Vibrational levels v = 0 to 6 of ¹²C³¹P

The ²Σ⁺ state of ¹²C³¹P, not rotating and with electron spin ignored, is modelled in cm⁻¹ on the whole line by

H = −7.036 d²/dx² + V, V = 54000y² + 1000y³ + 1000y⁵ + 3000y⁶, y = 1 − e⁻ˣ < 1.

Here x = 1.9(r − 1.572) for a bond length r in Å, and the reduced mass 8.6491 u gives the kinetic coefficient K = 7.036. V was fitted to CCSD(T)/def2-TZVPP energies from 1.36 to 1.86 Å (rms error 3 cm⁻¹ about its unrounded minimum) and made to keep a single well outside that range; the rounded numbers define H.

Enclose the eigenvalues E₀ < … < E₆. Could a single Morse curve have these 7 levels? All claims are about this model, not about experiment.

Bounds, including derived ones and any figure marked "at least", are rounded outwards (lower ones down, upper ones up). Unless stated otherwise, widths and differences come from the printed numbers.

A lower bound on E₆ from a trial function needs one on E₇ first. The Morse curve M = 53900(y + 0.0015)² − 22 lies under V, since V − M ≈ 21.88 − 161.7y + 100y² + 1000y³ + 1000y⁵ + 3000y⁶ is never negative for y ≤ 1 (Sturm's theorem). Its levels, 1233.497(v + ½) − 7.036(v + ½)² − 22, are lower bounds by the min–max principle: E₀ ≥ 592.9, E₁ ≥ 1812.4, E₂ ≥ 3017.7, E₃ ≥ 4209.0, E₄ ≥ 5386.2, E₅ ≥ 6549.3, E₆ ≥ 7698.4 and E₇ ≥ 8833.4.

As trial functions take φ_v = exp(−(87.28 − v)x − 87.7e⁻ˣ) L_v^(174.56 − 2v)(175.4e⁻ˣ), with L a Laguerre polynomial. They are the eigenfunctions of a Morse curve close to 54116(y + 0.000912)², and their mean energies ε and variances σ² are rational. Kato's inequalities, ε − σ²/(β − ε) ≤ E_v ≤ ε + σ²/(ε − α) for E_(v−1) ≤ α < ε < β ≤ E_(v+1), pass each level's best bound so far to its neighbour. Going down, the first step is 7727.6308 − 185.19/(8833.4 − 7727.6308) for E₆. Going up from E₀ ≤ 614.707, the first step is 1833.8422 + 91.47/1219.1352 for E₁.

v | ε | σ² | lower | upper
0 | 614.7068 | 39.56 | 614.674 | 614.707
1 | 1833.8422 | 91.47 | 1833.766 | 1833.918
2 | 3039.4168 | 99.74 | 3039.333 | 3039.500
3 | 4231.5090 | 86.69 | 4231.435 | 4231.582
4 | 5410.1942 | 77.22 | 5410.127 | 5410.260
5 | 6575.5449 | 99.42 | 6575.458 | 6575.631
6 | 7727.6308 | 185.19 | 7727.463 | 7727.792

Lehmann's method uses all functions at once: if (H − λ)(H − 8833.4) is negative on a j-dimensional space, at least j levels lie between λ and 8833.4, and as at most 7 lie below that, E_(7−j) > λ. Take exp(−(81.28 + k)x − 87.7e⁻ˣ) for k = 0, …, N − 1, which span φ₀ to φ₆ at N = 7. With Ritz values from above, the widths for some of the levels, in parts per million of the fundamental (1219 cm⁻¹), are as follows. The first row is the table above, and the others are taken before rounding. Only the first row's time includes optimizing the exponents.

functions | E₀ | E₁ | E₃ | E₄ | E₅ | E₆ | time
one each | 27 | 120 | 120 | 110 | 140 | 270 | 700 ms
N = 7 | <0.001 | 0.0018 | 1.2 | 12 | 29 | 110 | 10 ms
N = 11 | <0.001 | <0.001 | <0.001 | 0.0011 | 0.017 | 1.4 | 10 ms
N = 15 | <0.001 | <0.001 | <0.001 | <0.001 | <0.001 | <0.001 | 20 ms

For v = 2, 3 and 4, ε is provably below E_v (by up to 0.0079), so the mean alone would have been a false upper bound. The best of these enclosures for ¹²C³¹P, rounded outwards, are:

v | E_v | E_v − 2E_(v−1) + E_(v−2)
0 | [614.6752, 614.6753] | –
1 | [1833.8325, 1833.8326] | –
2 | [3039.4207, 3039.4208] | [−13.5693, −13.5689]
3 | [4231.5169, 4231.5170] | [−13.4922, −13.4918]
4 | [5410.1950, 5410.1951] | [−13.4183, −13.4179]
5 | [6575.5254, 6575.5255] | [−13.3479, −13.3475]
6 | [7727.5755, 7727.5756] | [−13.2805, −13.2801]

A Morse spectrum has equal second differences, so these levels are not one. Extrapolating it from the lowest three gives 15E₂ − 24E₁ + 10E₀ for v = 6. That lies in [7726.0801, 7726.0850], and is too low by at least 1.4 cm⁻¹.

Gaps and ratios use the printed bounds unless stated. Intermediate decimals and uncertified values are each rounded from full precision.